Free energy of an eight-vertex model on the square lattice

Each edge of the infinite square lattice is empty (0) or carries a bond (1). A vertex has Boltzmann weight 1 with no bond or four bonds; 2 with two bonds in line; 3 with two bonds at a right angle; and is otherwise forbidden. Bound κ = lim Z^(1/N), where Z sums these weights on a rectangle of N vertices, with the outgoing edges free. The free energy per vertex is −kT ln κ.

Bounds are rounded outwards (lower ones down, upper ones up), and the gaps between them come from the printed numbers.

Let λₙ and μₙ be the growth factors of Z per row on an open strip and on a cylinder, with rows of n vertices. Building Z column by column instead uses a matrix S that is symmetric, because the weights are mirror symmetric. Rayleigh's principle for S, with half of a strip as trial vector, gives κ^(n−m) ≥ λₙ/λₘ for even m < n, and tr Sⁿ gives κⁿ ≤ μₙ for even n (Calkin–Wilf).

Each growth factor is the top eigenvalue of a transfer matrix T, in which a row stands for the n edges that lead to the next. Rows equivalent under spatial symmetry or exchanging 0 with 1 form one class. Entry (i, j) sums the weights of all rows of class j that can follow one of class i. Rows that are forbidden, or that nothing can follow, are left out.

With no vertices a row is one free edge, so λ₀ = 2.
Strip of 1, on 0 alone: λ₁ = 9.
Strip of 2, on 00, 01: T = [23 18; 18 22], so λ₂ = (45 + √1297)/2 ≈ 40.507.
Cylinder of 2, joined both ways round, on 00, 01: T = [23 0; 0 22], so μ₂ = 23.
Strip of 3, on 000, 001, 010: T = [63 84 39; 42 102 39; 39 78 60] maps (54, 53, 51) to (9843, 9663, 9300), so 9843/54 ≤ λ₃ ≤ 9300/51. Numerically, λ₃ ≈ 182.32.
Cylinder of 3, on 000, 001: T = [9 81; 27 60], so μ₃ = (69 + 3√1261)/2 ≈ 87.766.
Strip of 4, on 0000, 0001, 0010, 0011, 0101, 0110: T = [179 216 198 90 72 90; 108 253 162 108 99 99; 99 162 253 99 99 99; 90 216 198 170 72 90; 72 198 198 72 170 72; 90 198 198 90 72 170] maps (2, 2, 2, 2, 2, 2) to (1690, 1658, 1622, 1672, 1564, 1636), so 1564/2 ≤ λ₄ ≤ 1690/2. Numerically, λ₄ ≈ 820.59.
Cylinder of 4, on 0000, 0001, 0011, 0101: T = [179 0 180 72; 0 415 0 0; 90 0 260 72; 72 0 144 170] has the characteristic factor x² − 502x + 35704, so μ₄ = 251 + 9√337 ≈ 416.22.
Strip of 5, on 00000, 00001, 00010, 00011, 00100, 00101, 00110, 01001, 01010, 01110: T = [519 588 546 432 267 324 432 378 162 189; 294 720 351 483 189 435 405 456 162 273; 273 351 693 462 189 378 435 435 267 189; 216 483 462 792 189 435 483 378 162 189; 267 378 378 378 504 546 534 378 162 189; 162 435 378 435 273 687 324 435 267 189; 216 405 435 483 267 324 714 456 162 273; 189 456 435 378 189 435 456 765 162 162; 162 324 534 324 162 534 324 324 498 267; 189 546 378 378 189 378 546 324 267 498], so λ₅ ≈ 3693.4.
Cylinder of 6, on 000000, 000001, 000011, 000101, 000111, 001001, 001011, 010101: T = [1523 0 3348 2484 0 1431 0 0; 0 3832 0 0 1467 0 2772 396; 558 0 4106 2484 0 1431 0 0; 414 0 2484 3863 0 1242 0 0; 0 2934 0 0 2428 0 2772 396; 477 0 2862 2484 0 2432 0 0; 0 2772 0 0 1386 0 3652 396; 0 2376 0 0 1188 0 2376 1474] has the characteristic factor x⁴ − 11924x³ + 34152756x² − 36556598651x + 13299134853004, so μ₆ ≈ 8326.6.

Each eigenvalue lies between a Rayleigh quotient and the largest ratio (Tv)ᵢ/vᵢ of a positive vector (Collatz–Wielandt), and what follows uses those enclosures unrounded, or the exact values. The table skips some odd n, takes the best m, and gives the least gap so far in ln κ over the estimated entropy, Δ ≈ 0.617 per vertex.
n | m | κ ≥ | κ ≤ | gap/Δ | time
1 | 0 | 4.5000 | – | – | <0.01 s
2 | 0 | 4.5003 | 4.7959 | 10% | <0.01 s
3 | 2 | 4.5008 | – | 10% | <0.01 s
4 | 2 | 4.5008 | 4.5168 | 0.58% | <0.01 s
5 | 4 | 4.5009 | – | 0.57% | <0.01 s
6 | 4 | 4.5009 | 4.5021 | 0.043% | <0.01 s
8 | 6 | 4.500902 | 4.501002 | 0.0036% | <0.01 s
10 | 8 | 4.5009027 | 4.5009120 | 0.00033% | 0.01 s
12 | 10 | 4.50090271 | 4.50090364 | 3.3×10⁻⁵% | 0.05 s
14 | 12 | 4.500902719 | 4.500902815 | 3.5×10⁻⁶% | 0.2 s
16 | 14 | 4.500902719 | 4.500902730 | 4.0×10⁻⁷% | 0.9 s

Parity matters here: μ₃^(1/3) = 4.444 is below κ.

Altogether 1.5042779808 ≤ ln κ ≤ 1.5042779834. With all weights raised to the powers 1 ∓ 0.0002, μ₁₆ gives κ ≤ 4.500104405 and κ ≤ 4.501701220. As ln κ is convex in that power, chords to κ ≥ 4.500902719 bound its slope, the mean log weight per vertex: 0.886916 ≤ ⟨ln w⟩ ≤ 0.886967. So the entropy has 0.617310 ≤ ln κ − ⟨ln w⟩ ≤ 0.617362.